Euler–Rayleigh sums for a confined well in three dimensions

(a) A particle in three dimensions is kept in r < 1, with ψ = 0 at r = 1. It has H = p² − λv, with ħ = 1 and v = 1/r − r. Enclose the coupling λ₁ above which it has a negative level with angular momentum ℓ = 1. Also bound the next such coupling λ₂ with the same symmetry.
(b) As in (a), with ℓ = 2.

Bounds are rounded outwards (lower ones down, upper ones up). Gaps and percentages come from the rounded numbers as printed.

(a) Writing ψ = rYf(r), with Y a spherical harmonic, makes f a radial function in 5 dimensions, with ∇²f = f″ + 4f′/r and weight r⁴. The wall sets f(1) = 0. The regular solution of −∇²f = λvf is Σ(−λ)ᵏfₖ, with f₀ = 1, and each rⁿ in vfₖ puts rⁿ⁺²/((n + 2)(n + 5)) into fₖ₊₁. With cₖ = fₖ(1), Σ(−λ)ᵏcₖ is entire of order ½ and equals Π(1 − λ/λⱼ). Newton's identities give sₖ = Σλⱼ⁻ᵏ, and sₖ^(−1/k) < λ₁ < sₖ₋₁/sₖ.

Order 1:
  f₁ = r/4 − r³/18
  c₁ = 1/4 − 1/18 = 7/36
  s₁ = c₁ = 7/36
so λ₁ ≥ 5.14.

Order 2:
  f₂ = r²/40 − 11r⁴/1008 + r⁶/972
  c₂ = 1/40 − 11/1008 + 1/972 = 2057/136080
  s₂ = c₁s₁ − 2c₂ = 49/1296 − 2057/68040 = 1031/136080
so λ₁ ≥ 11.4 and λ₁ ≤ 25.7.

Order 3:
  f₃ = r³/720 − 181r⁵/201600 + 65r⁷/381024 − r⁹/104976
  c₃ = 1/720 − 181/201600 + 65/381024 − 1/104976 = 670897/1028764800
  s₃ = c₁s₂ − c₂s₁ + 3c₃ = 1031/699840 − 2057/699840 + 670897/342921600 = 168157/342921600
so λ₁ ≥ 12.68 and λ₁ ≤ 15.46.

So 12.68 ≤ λ₁ ≤ 15.46, a gap of 21% of λ₁ itself. Numerically (uncertified) λ₁ ≈ 13.091. On the same scale the lower bounds 5.14, 11.40 and 12.68 miss it by 61%, 13% and 3.1%, and the upper bounds 25.70 and 15.46 by 96% and 18%.

Removing the first term from s₂, which works best, gives λ₂ ≥ (1031/136080 − 1/15.46²)^(−1/2) ≥ 17.1, against about 30.4 (uncertified).

(b) Writing ψ = r²Yf(r), with Y a spherical harmonic, makes f a radial function in 7 dimensions, with ∇²f = f″ + 6f′/r and weight r⁶. The regular solution of −∇²f = λvf is Σ(−λ)ᵏfₖ, with f₀ = 1, and each rⁿ in vfₖ puts rⁿ⁺²/((n + 2)(n + 7)) into fₖ₊₁.

Order 1:
  f₁ = r/6 − r³/24
  c₁ = 1/6 − 1/24 = 1/8
  s₁ = c₁ = 1/8
so λ₁ ≥ 8.

Order 2:
  f₂ = r²/84 − 5r⁴/864 + r⁶/1584
  c₂ = 1/84 − 5/864 + 1/1584 = 449/66528
  s₂ = c₁s₁ − 2c₂ = 1/64 − 449/33264 = 283/133056
so λ₁ ≥ 21.6 and λ₁ ≤ 58.8.

Order 3:
  f₃ = r³/2016 − 107r⁵/302400 + 61r⁷/798336 − r⁹/199584
  c₃ = 1/2016 − 107/302400 + 61/798336 − 1/199584 = 203/950400
  s₃ = c₁s₂ − c₂s₁ + 3c₃ = 283/1064448 − 449/532224 + 203/316800 = 559/8870400
so λ₁ ≥ 25.1 and λ₁ ≤ 33.8.

So 25.1 ≤ λ₁ ≤ 33.8, a gap of 33% of λ₁ itself. Numerically (uncertified) λ₁ ≈ 26.74. On the same scale the lower bounds 8.0, 21.6 and 25.1 miss it by 70%, 19% and 6.1%, and the upper bounds 58.8 and 33.8 by 120% and 26%.

Removing the first term from s₃, which works best, gives λ₂ ≥ (559/8870400 − 1/33.8³)^(−1/3) ≥ 29.9, against about 50.5 (uncertified).